Stretching zero-point energy of vinyl thiocyanate

Consider the 7 bonds of vinyl thiocyanate (SMILES C=CSC#N), with the dihedral C–C–S–C near 155°, leaving out all other motion: 1 is C–C (1.334 Å, a = 1.85 Å⁻¹); 2 is C–S (1.788 Å, a = 1.69 Å⁻¹); 3 is C–S (1.700 Å, a = 1.81 Å⁻¹); 4 is C–N (1.164 Å, a = 2.18 Å⁻¹); 5 is C–H (1.093 Å, a = 1.92 Å⁻¹); 6 is C–H (1.093 Å, a = 1.91 Å⁻¹); 7 is C–H (1.094 Å, a = 1.91 Å⁻¹). With Δrᵢ a bond's extension and aᵢ its Morse parameter, let xᵢ = aᵢΔrᵢ ∈ ℝ, pᵢ = −i∂/∂xᵢ and yᵢ = 1 − exp(−xᵢ). Wilson's kinetic matrix and B3LYP/def2-SVP force constants, rounded and without couplings under 0.4%, give symmetric matrices g and f. In cm⁻¹, H = p·gp + y·fy, with

p·gp = 9.62p₁² + 5.52p₂² + 6.33p₃² + 12.4p₄² + 66.8p₅² + 66.1(p₆² + p₇²) − 4.6p₁p₂ − 5.5p₁p₅ − 4.9p₁p₆ − 5.3p₁p₇ − 0.6p₂p₃ − 3.9p₂p₅ − 11p₃p₄ − 4.7p₆p₇,
y·fy = 72500y₁² + 28500y₂² + 33300y₃² + 101000y₄² + 38300y₅² + 39000y₆² + 38700y₇² + 7000y₁y₂ + 730y₁y₅ + 780y₁y₆ + 990y₁y₇ + 2600y₂y₃ − 710y₂y₄ + 540y₂y₅ − 390y₂y₆ + 4600y₃y₄.

Bound its lowest eigenvalue E. All claims are about this model, not about experiment.

Bounds, including any figure marked "at least", are rounded outwards (lower ones down, upper ones up); within lower bounds, ε and d·η/2 are rounded up, and the bonds' energies down. The percentages below come from the printed numbers.

Uncoupled, each bond would be a Morse oscillator with energy √(gᵢᵢfᵢᵢ) − gᵢᵢ/4, in all 832.730 + 395.256 + 457.535 + 1116.007 + 1582.812 + 1589.059 + 1582.872 = 7556.271. Since |2gᵢⱼpᵢpⱼ| ≤ ε(gᵢᵢpᵢ² + gⱼⱼpⱼ²) for ε = |gᵢⱼ|/√(gᵢᵢgⱼⱼ), and likewise for f, paying for the cross terms leaves the shares (0.371, 0.531, 0.328, 0.379, 0.789, 0.866, 0.858) of the gᵢᵢ and (0.898, 0.858, 0.917, 0.953, 0.984, 0.986, 0.99) of the fᵢᵢ. So E ≥ 481.14 + 266.98 + 251.27 + 671.39 + 1396.18 + 1469.33 + 1459.88 = 5996.17, and with one quantum in bond 3 the next level is at least 6495.61.

Completing a square with any vector field F(x) gives p·gp ≥ div F − F·g⁻¹F. Take F = N(y − η) for a matrix N with diagonal d, so that div F = Σdᵢ(1 − yᵢ), and put η = f⁻¹d/2. What remains is a quadratic form, and

E ≥ tr N − d·η/2 whenever f − Nᵀg⁻¹N ⪰ 0.

For N = diag(563.4, 251.1, 218.6, 790.4, 1470.9, 1506.2, 1497.1) that matrix has the pivots 34100, 15000, 20900, 4070, 3050, 2950, 1.51, and E ≥ 6297.7 − 46.33. The choice N = √(gf) makes the matrix vanish. Its trace is half the sum of the harmonic frequencies 698.1, 742.0, 1637.7, 2293.2, 3155.0, 3206.0, 3261.8, which before their rounding is at least 7496.88. It has d = (821.00, 379.06, 400.52, 1096.54, 1597.69, 1604.23, 1597.84) and η = (0.00503, 0.00580, 0.00542, 0.00533, 0.0208, 0.0205, 0.0206), whose unrounded values give d·η/2 ≤ 56.68.

From above, take the product of exp(−bᵢ(1 − mᵢ)xᵢ + bᵢyᵢ), with b = (86.81, 71.85, 72.53, 90.25, 23.94, 24.29, 24.2) and means ⟨y⟩ = m = (0.00511, 0.00606, 0.00628, 0.00542, 0.0208, 0.0206, 0.0206). Its energy is 3749.71 (kinetic) + 3749.87 (variances) + 57.50 (m·fm). Ritz's method multiplies it by polynomials in y. Each distance below is to the best opposite bound, 7440.20 or 7440.48, relative to the anharmonic correction 56.68.

method | bound | distance | time
N diagonal | ≥ 6251.37 | 2100% | 40 ms
N on bonds that meet (23 entries) | ≥ 7422.7 | 31% | 60 ms
N full (49 entries) | ≥ 7440.20 | 0.49% | 30 ms
degree 0 (1 function) | ≤ 7557.1 | 206% | 50 ms
degree 2 (36 functions) | ≤ 7449.3 | 16% | 50 ms
degree 4 (330 functions) | ≤ 7441.19 | 1.7% | 70 ms
degree 6 (1716 functions) | ≤ 7440.54 | 0.60% | 100 ms
degree 8 (6435 functions) | ≤ 7440.48 | 0.49% | 500 ms

Temple's inequality cannot start, since 6495.61 is 945 below the trial energy. So 7440.20 ≤ E ≤ 7440.48 for vinyl thiocyanate, and the uncoupled value is too high by at least 110.

Forcing some entries of N to zero, and maximizing its trace again, shows what the 5 kinds of pair with the largest |NᵢⱼNⱼᵢ| are worth; the loss is the fall in the lower bound. Couplings are relative to the geometric mean of the diagonal, and the correlation of the y's is the Ritz state's.

pairs | bonds | in g | in f | correlation | loss
(3,4) | C–S, C–N | −0.621 | 0.040 | −0.331 | 470
(1,2) | C–C, C–S | −0.316 | 0.077 | −0.191 | 150
(1,5) | C–C, C–H | −0.108 | 0.007 | −0.055 | 110
(1,7) | C–C, C–H | −0.105 | 0.009 | −0.055 | 97
(1,6) | C–C, C–H | −0.097 | 0.007 | −0.051 | 90

For other masses, recalculate the full N, and the Ritz value at degree 8 with b and m adapted to the new g. A deuteron on bond 5 makes g₅₅ = 35.99 and 7017.77 ≤ E ≤ 7018.06. A deuteron on bond 6 makes g₆₆ = 35.61 and 7018.36 ≤ E ≤ 7018.65. A deuteron on bond 7 makes g₇₇ = 35.61 and 7019.64 ≤ E ≤ 7019.93. In this model deuterium therefore prefers bond 5 (C–H), by at least 0.30 cm⁻¹.

Gaps and ratios use the printed bounds unless stated. Intermediate decimals and uncertified values are each rounded from full precision. The final lower bound is that of the full N, kept to eight decimals.